A ground-state mean from energy bounds: a compass model in a field on an open chain of three sites

Each site has a spin ½ with Pauli matrices X, Y, Z, and a string is a product of these. Enclose ⟨O⟩ in any ground state, for
  (a) H = −X₁X₂ − 3Z₂Z₃ − Z₁ − Z₂ − Z₃
    O = Z₂Z₃
  (b) H = −4Z₁Z₂ − 4X₂X₃ − Z₁ − Z₂ − Z₃
    O = X₂X₃
  (c) H = −4X₁X₂ − 4Z₂Z₃ − X₁ − 2X₂ − X₃ − Z₁ − 2Z₂ − Z₃
    O = X₁X₂

Bounds are rounded outwards (lower ones down, upper ones up). Percentages come from the rounded numbers as printed.

(a) For an upper bound, start from the state with Z₁ = Z₂ = Z₃ = 1. With c = cos θ and s = sin θ, U = exp(iθG/2) has U†PU = cP + i·sPG if P anticommutes with G. Apply U for
  G = Y₁X₂, c₁ = 40/41, s₁ = −9/41
Only products of the fixed strings have nonzero means in the starting state, so ⟨X₁X₂⟩ = −s₁ = 9/41, ⟨Z₂Z₃⟩ = ⟨Z₁⟩ = ⟨Z₂⟩ = c₁ = 40/41, ⟨Z₃⟩ = 1. This gives ⟨H⟩ = −9/41 − 3·(40/41) − 40/41 − 40/41 − 1 = −250/41 ≤ −6.0975.

If K = H + λO has ⟨K⟩ ≥ L in every state, then in a ground state λ⟨O⟩ is at least L minus the trial energy.

For λ = 1/2, K = −X₁X₂ − (5/2)Z₂Z₃ − Z₁ − Z₂ − Z₃. On any set of mutually anticommuting strings P, Σ⟨P⟩² ≤ 1, because the operator Σ⟨P⟩P has the mean Σ⟨P⟩² and squares to that same number. These inequalities can be added with weights. The weighted sets
  2 × {X₁X₂, Z₁}
  2 × {X₁X₂, Z₂}
  2 × {Z₃}
  5 × {X₁X₂, Z₂Z₃}
add up to 9⟨X₁X₂⟩² + 5⟨Z₂Z₃⟩² + 2⟨Z₁⟩² + 2⟨Z₂⟩² + 2⟨Z₃⟩² ≤ 11. By Cauchy–Schwarz, with each squared coupling divided by its coefficient in that sum,
  ⟨K⟩² ≤ 11·(1/9 + (25/4)/5 + 1/2 + 1/2 + 1/2) = 1133/36,
so ⟨O⟩ ≥ (−√(1133/36) + 6.0975)/(1/2) ≥ 0.974.

For λ = −1, K = −X₁X₂ − 4Z₂Z₃ − Z₁ − Z₂ − Z₃. The weighted sets
  1 × {X₁X₂, Z₁}
  1 × {X₁X₂, Z₂}
  1 × {Z₃}
  4 × {X₁X₂, Z₂Z₃}
add up to 6⟨X₁X₂⟩² + 4⟨Z₂Z₃⟩² + ⟨Z₁⟩² + ⟨Z₂⟩² + ⟨Z₃⟩² ≤ 7. By Cauchy–Schwarz,
  ⟨K⟩² ≤ 7·(1/6 + 16/4 + 1 + 1 + 1) = 301/6,
so ⟨O⟩ ≤ (√(301/6) − 6.0975) ≤ 0.986.

Hence 0.974 ≤ ⟨O⟩ ≤ 0.986, which is 0.60% of [−1, 1]. Numerically (uncertified) ⟨O⟩ ≈ 0.981.

(b) For an upper bound, take the state (unnormalized, with Z = 1 on ↑):
  3|↑↑↑⟩ + |↑↓↓⟩ on sites 1, 2 and 3, with ⟨Z₁⟩ = 1, ⟨Z₂⟩ = ⟨Z₃⟩ = ⟨Z₁Z₂⟩ = 4/5, ⟨X₂X₃⟩ = 3/5
This gives ⟨H⟩ = −4·(4/5) − 4·(3/5) − 1 − 4/5 − 4/5 = −41/5 = −8.2.

For λ = 1/2, K = −4Z₁Z₂ − (7/2)X₂X₃ − Z₁ − Z₂ − Z₃. The weighted sets
  1 × {Z₁}
  4 × {Z₁Z₂, X₂X₃}
  1 × {X₂X₃, Z₂}
  1 × {X₂X₃, Z₃}
add up to 4⟨Z₁Z₂⟩² + 6⟨X₂X₃⟩² + ⟨Z₁⟩² + ⟨Z₂⟩² + ⟨Z₃⟩² ≤ 7. By Cauchy–Schwarz,
  ⟨K⟩² ≤ 7·(16/4 + (49/4)/6 + 1 + 1 + 1) = 1519/24,
so ⟨O⟩ ≥ (−√(1519/24) + 8.2)/(1/2) ≥ 0.488.

For λ = −1, K = −4Z₁Z₂ − 5X₂X₃ − Z₁ − Z₂ − Z₃. The weighted sets
  2 × {Z₁}
  11 × {Z₁Z₂, X₂X₃}
  3 × {X₂X₃, Z₂}
  3 × {X₂X₃, Z₃}
add up to 11⟨Z₁Z₂⟩² + 17⟨X₂X₃⟩² + 2⟨Z₁⟩² + 3⟨Z₂⟩² + 3⟨Z₃⟩² ≤ 19. By Cauchy–Schwarz,
  ⟨K⟩² ≤ 19·(16/11 + 25/17 + 1/2 + 1/3 + 1/3) = 87229/1122,
so ⟨O⟩ ≤ (√(87229/1122) − 8.2) ≤ 0.618.

Hence 0.488 ≤ ⟨O⟩ ≤ 0.618, which is 6.5% of [−1, 1]. Numerically ⟨O⟩ ≈ 0.555.

(c) For an upper bound, take these blocks side by side:
  3|↑↑⟩ + |↑↓⟩ + 2|↓↑⟩ + |↓↓⟩ on sites 1 and 2, with ⟨X₁⟩ = 14/15, ⟨Z₁⟩ = 1/3, ⟨X₂⟩ = ⟨X₁X₂⟩ = 2/3, ⟨Z₂⟩ = 11/15
  7|↑⟩ + |↓⟩ on site 3, with ⟨X₃⟩ = 7/25, ⟨Z₃⟩ = 24/25
A term's mean is the product of its parts' means in the blocks. This gives ⟨H⟩ = −4·(2/3) − 4·(11/15)·(24/25) − 14/15 − 2·(2/3) − 7/25 − 1/3 − 2·(11/15) − 24/25 = −4046/375 ≤ −10.7893.

For λ = 4, K = −4Z₂Z₃ − X₁ − 2X₂ − X₃ − Z₁ − 2Z₂ − Z₃. The weighted sets
  4 × {X₁, Z₁}
  6 × {X₂, Z₂}
  3 × {X₃, Z₃}
  8 × {Z₂Z₃, X₂}
  4 × {Z₂Z₃, X₃}
add up to 12⟨Z₂Z₃⟩² + 4⟨X₁⟩² + 14⟨X₂⟩² + 7⟨X₃⟩² + 4⟨Z₁⟩² + 6⟨Z₂⟩² + 3⟨Z₃⟩² ≤ 25. By Cauchy–Schwarz,
  ⟨K⟩² ≤ 25·(16/12 + 1/4 + 4/14 + 1/7 + 1/4 + 4/6 + 1/3) = 3425/42,
so ⟨O⟩ ≥ (−√(3425/42) + 10.7893)/4 ≥ 0.439.

For λ = −4, K = −8X₁X₂ − 4Z₂Z₃ − X₁ − 2X₂ − X₃ − Z₁ − 2Z₂ − Z₃. The weighted sets
  2 × {X₁, Z₁}
  1 × {X₁X₂, Z₁}
  4 × {X₂, Z₂}
  2 × {X₁X₂, Z₂}
  2 × {X₃, Z₃}
  12 × {X₁X₂, Z₂Z₃}
add up to 15⟨X₁X₂⟩² + 12⟨Z₂Z₃⟩² + 2⟨X₁⟩² + 4⟨X₂⟩² + 2⟨X₃⟩² + 3⟨Z₁⟩² + 6⟨Z₂⟩² + 2⟨Z₃⟩² ≤ 23. By Cauchy–Schwarz,
  ⟨K⟩² ≤ 23·(64/15 + 16/12 + 1/2 + 4/4 + 1/2 + 1/3 + 4/6 + 1/2) = 2093/10,
so ⟨O⟩ ≤ (√(2093/10) − 10.7893)/4 ≤ 0.920.

Hence 0.439 ≤ ⟨O⟩ ≤ 0.920, which is 24% of [−1, 1]. Numerically ⟨O⟩ ≈ 0.692.